Quantum free energy of a tilted sextic well at T = 1/2

With ħ and Boltzmann's constant 1, H = p²/2 + V on the whole line, and V = (1/2)x⁶ + (1/2)x. Bound F = −T ln Z, where Z = tr e^(−H/T).

Bounds are rounded outwards (lower ones down, upper ones up), and the gaps between them come from the printed numbers, unless stated otherwise.

Take a Gaussian state centred at −2/15 with variances 4/15 in x and 1 in p. By Wick, ⟨x⁶⟩ ≈ 0.3426, so ⟨H⟩ ≈ 0.5000 + 0.1713 − 0.0667 ≈ 0.6046. The variances' product is (n + ½)² = 4/15, and that Bose occupation n gives the entropy S = (n + 1)ln(n + 1) − n ln n ≈ 0.0839. Any state has ⟨H⟩ − TS ≥ F (Gibbs–Bogoliubov), so F ≤ 0.5627.

Oscillator states |n⟩ of frequency 2 about −1/6 have ⟨H⟩ ≈ 0.15625n³ + 0.31250n² + 1.3935n + 0.57437, whose lowest values are 0.574, 2.437, 5.861, 11.786, 21.148. By Peierls's inequality their Boltzmann factors sum to at most Z, so all those with n ≤ 39 together give F ≤ 0.5625.

From below, V = (2/3)x² + (1/2)x − 8/27 + P with P = ((1/2)x² + 2/3)(x² − 2/3)² ≥ 0. Dropping P lowers every level, and leaves a harmonic well with floor −337/864 at −3/8 and ω² = 4/3. The floor plus T ln(2 sinh(ω/2T)), about −0.3900 + 0.5250, gives F ≥ 0.1350.

Golden–Thompson, tr e^(A+B) ≤ tr e^A e^B, puts F above its classical value: Z ≤ √(T/2π) ∫e^(−V/T). The first factor is 0.2821, and interval arithmetic puts the integral at most 2.167, so F ≥ 0.2460. Keeping ω²(x + 1/4)²/2 with the kinetic energy, for ω = 3/2, Mehler's kernel gives Z ≤ √(ω/(2π sinh(ω/T))) ∫exp((κ(x + 1/4)² − V)/T) with κ = ω²/2 − Tω tanh(ω/2T) ≈ 0.4461. The first factor is 0.15437, and with κ unrounded the integral is at most 2.9075, so F ≥ 0.4005.

Jensen's inequality for paths about their centroid (Feynman–Hibbs) smears V with variance 1/(12T) = 1/6 into (1/2)x⁶ + (5/4)x⁴ + (5/8)x² + (1/2)x + 5/144. The same formula then bounds Z from below, with an integral of at least 1.1174, so F ≤ 0.5773. Binding paths to their centroid with frequency ω = 2 (Feynman–Kleinert) cuts the variance to v = (T/ω²)(u coth u − 1) ≈ 0.13433, where u = ω/2T, and adds T ln(sinh u/u) − ω²v/2 ≈ 0.02895. The potential is then about 0.5x⁶ + 1.007x⁴ + 0.4060x² + 0.5x + 0.04713. Unrounded, it gives an integral of at least 1.2139, so F ≤ 0.5359.

Another split, picked for its gap in a larger basis, is V = (27/8)x² + (1/2)x − 27/8 + P with P = ((1/2)x² + 3/2)(x² − 3/2)². Now keep P, and let Π project on the harmonic well's lowest states. The levels of ΠHΠ bound F from above. Replacing P by the smaller PΠ(ΠPΠ)⁻¹ΠP (Bazley–Fox) bounds it from below, and changes only finitely many harmonic levels, so the rest sum exactly. Gaps are relative to the estimated mean energy above V's minimum, Δ ≈ 0.876.
states | F ≥ | F ≤ | gap/Δ | time
2 | 0.457 | 0.637 | 21% | <0.01 s
4 | 0.495 | 0.523 | 3.2% | <0.01 s
6 | 0.5058 | 0.5109 | 0.58% | <0.01 s
8 | 0.5061 | 0.5082 | 0.24% | <0.01 s
12 | 0.50664 | 0.50677 | 0.015% | <0.01 s
16 | 0.506663 | 0.506675 | 0.0014% | <0.01 s
24 | 0.5066679 | 0.5066682 | 3.4×10⁻⁵% | <0.01 s
With 12 states the first levels lie in [0.5249, 0.5251], [2.1732, 2.1736], [4.536, 4.542], [7.465, 7.476], [10.82, 10.90]. With the first split, 12 states would leave an unrounded gap of 0.68% of Δ.

These are the bounds on F over a range of temperatures, with each simple method's parameters chosen anew.
T | harmonic: F ≥ | classical: F ≥ | Mehler: F ≥ | 24 states | Gaussian: F ≤ | Peierls: F ≤ | Hibbs: F ≤ | Kleinert: F ≤
2 | −1.248 | −0.586 | −0.503 | [−0.429, −0.428] | −0.220 | −0.288 | −0.419 | −0.422
1 | −0.165 | 0.135 | 0.244 | [0.333, 0.334] | 0.434 | 0.417 | 0.358 | 0.348
1/2 | 0.135 | 0.246 | 0.400 | [0.506, 0.507] | 0.563 | 0.563 | 0.578 | 0.536
1/4 | 0.187 | 0.160 | 0.381 | [0.524, 0.525] | 0.574 | 0.574 | 0.820 | 0.567
1/8 | 0.190 | 0.031 | 0.337 | [0.524, 0.525] | 0.574 | 0.574 | 2.664 | 0.572